The best order of 8 unequal inverse-square repellers on a ring

8 classical particles move on a circle of radius 1: 2 of kind A (charge q = 2), 4 of kind B (charge q = 3) and 2 of kind C (charge q = 6). A pair at chord distance r adds qq′/r². Find the order in the ground state, and enclose its energy E₀.

Bounds, including the cost of other orders, are rounded outwards (lower ones down, upper ones up), and the closest rival's energy down and its slack up. Percentages come from the printed bounds.

Clusters first. Each pair is best off diametrically opposite, which gives AA 1 × 1, AB 8 × 1.5, AC 4 × 3, BB 6 × 2.25, BC 8 × 4.5, CC 1 × 9. So E₀ ≥ 83.5. The sum of a triple's three such pair energies has the minimum (certified as below) AAB 5.3028 (×4), AAC 9.0000 (×2), ABB 6.9562 (×12), ABC 11.6382 (×16), ACC 19.1168 (×2), BBB 9.0000 (×4), BBC 14.7635 (×12), BCC 23.5623 (×4). Each pair lies in 6 triples, and dividing the total by 6 gives E₀ ≥ 109.09. The 70 clusters of 4, divided by 15, give 134.42. The 56 clusters of 5, divided by 20, give 159.83.

In a fixed cyclic order a pair's angle θ stays between 0 and 2π, and with r = 2 sin(θ/2) its energy has a second derivative of at least (1/8)qq′. Under shifts δ with Σqδ = 0, the pairs' Taylor terms ½ × (1/8)qq′(δ − δ′)² add up to (7/4)Σqδ², as Σq = 28. So trial angles with net torques G (per radian) bound their whole order by E ≥ E_trial − Σ (1/7)G²/q. Take ABBBBCAC at 0, 38.1, 80.2, 122.4, 165, 217.3, 265.2, 313 degrees. For each later particle, a row gives the distance, the pair energy and the torque on that particle, each calculated from the angles.
A₁ | 0.653, 14.08021, 40.776 | 1.288, 3.61537, 4.293 | 1.753, 1.95335, 1.074 | 1.983, 1.526, 0.201 | 1.895, 3.34174, −1.128 | 1.472, 1.84557, −1.697 | 0.797, 18.86783, −43.393
B₂ | 0.718, 17.44023, 45.315 | 1.342, 4.99622, 5.52 | 1.789, 2.81176, 1.405 | 2, 4.50022, 0.031 | 1.833, 1.78495, −0.778 | 1.352, 9.84055, −10.72
B₃ | 0.72, 17.36142, 44.993 | 1.349, 4.94849, 5.419 | 1.861, 5.19468, 2.041 | 1.998, 1.50286, −0.066 | 1.791, 5.60888, −2.784
B₄ | 0.727, 17.05173, 43.735 | 1.473, 8.29174, 7.611 | 1.896, 1.66989, 0.562 | 1.991, 4.53873, −0.421
B₅ | 0.881, 23.16764, 47.187 | 1.534, 2.54867, 2.131 | 1.923, 4.87, 1.396
C₆ | 0.812, 18.20535, 40.986 | 1.483, 16.37376, 14.821
A₇ | 0.81, 18.27711, 41.245
particle | G | slack
A₁ | −0.126 | 0.0011
B₂ | 0.003 | 4.3×10⁻⁷
B₃ | 0.005 | 1.2×10⁻⁶
B₄ | 0.1 | 0.00048
B₅ | 0.046 | 0.00010
C₆ | −0.065 | 0.00010
A₇ | −0.107 | 0.00082
C₈ | 0.144 | 0.00049
The rows' pair energies sum to 45.23007 + 41.37393 + 34.61633 + 31.55209 + 30.58631 + 34.57911 + 18.27711. The minimum for ABBBBCAC is therefore in [236.2118, 236.2150].

trial for ABBBBCAC | lower | upper | gap/E₀
equal spacing | 121 | 241 | 51%
equilibrium rounded to 5° | 188 | 238 | 21%
equilibrium rounded to 1° | 235.75 | 236.23 | 0.20%
equilibrium rounded to 0.1° | 236.2118 | 236.2150 | 0.0014%
Measured from the final upper bound, the cluster bounds leave 65%, 54%, 43% and 32%.

The closest rival, ABBCABBC, taken at 0, 38.2, 80.8, 133, 180, 218.2, 260.8, 313, has the torques −0.027, 0.194, −0.007, −0.16, −0.027, 0.194, −0.007, −0.16, so it can't go below its energy less its slack, 236.2649 − 0.0050 = 236.2599. Certifying all 33 orders (up to rotation and reflection) at their equilibria, in interval arithmetic, took 0.03 s. The table has the lowest 14 and the highest two.
rank | order | spacings, each to the nearest degree | E, at least
1 | ABBBBCAC | 38, 42, 42, 43, 52, 48, 48, 47 | 236.21484
2 | ABBCABBC | 38, 43, 52, 47, 38, 43, 52, 47 | 236.2648
3 | ABBCBBAC | 38, 43, 52, 52, 43, 38, 47, 47 | 236.2771
4 | ABACBBBC | 38, 38, 47, 52, 43, 43, 52, 47 | 236.2786
5 | ABBBCABC | 38, 42, 43, 52, 47, 39, 52, 47 | 236.2797
6 | ABBBCBAC | 38, 42, 43, 52, 52, 39, 47, 47 | 236.2897
7 | ABBACBBC | 38, 42, 38, 47, 52, 43, 52, 47 | 236.337
8 | AACBBBBC | 34, 47, 52, 43, 42, 43, 52, 47 | 236.351
9 | ABBBACBC | 38, 42, 42, 38, 47, 53, 53, 47 | 236.540
10 | ABBCBABC | 38, 43, 52, 52, 38, 38, 52, 47 | 236.577
11 | ABBBCACB | 38, 42, 43, 52, 48, 48, 52, 38 | 236.596
12 | ABBCABCB | 38, 42, 52, 47, 39, 52, 52, 38 | 236.643
13 | ABBCBACB | 38, 42, 52, 52, 39, 47, 52, 38 | 236.645
14 | ABBCACBB | 38, 42, 52, 48, 48, 52, 42, 38 | 236.649
32 | AABBBCCB | 33, 37, 42, 42, 52, 64, 52, 38 | 238.48
33 | AABBCCBB | 33, 37, 42, 52, 64, 52, 42, 37 | 238.56
The first equilibrium's energy is at most 236.21485. So 236.21484 ≤ E₀ ≤ 236.21485, and the ground state is ABBBBCAC. Any inequivalent order costs at least 0.049 more, about 0.021% of E₀.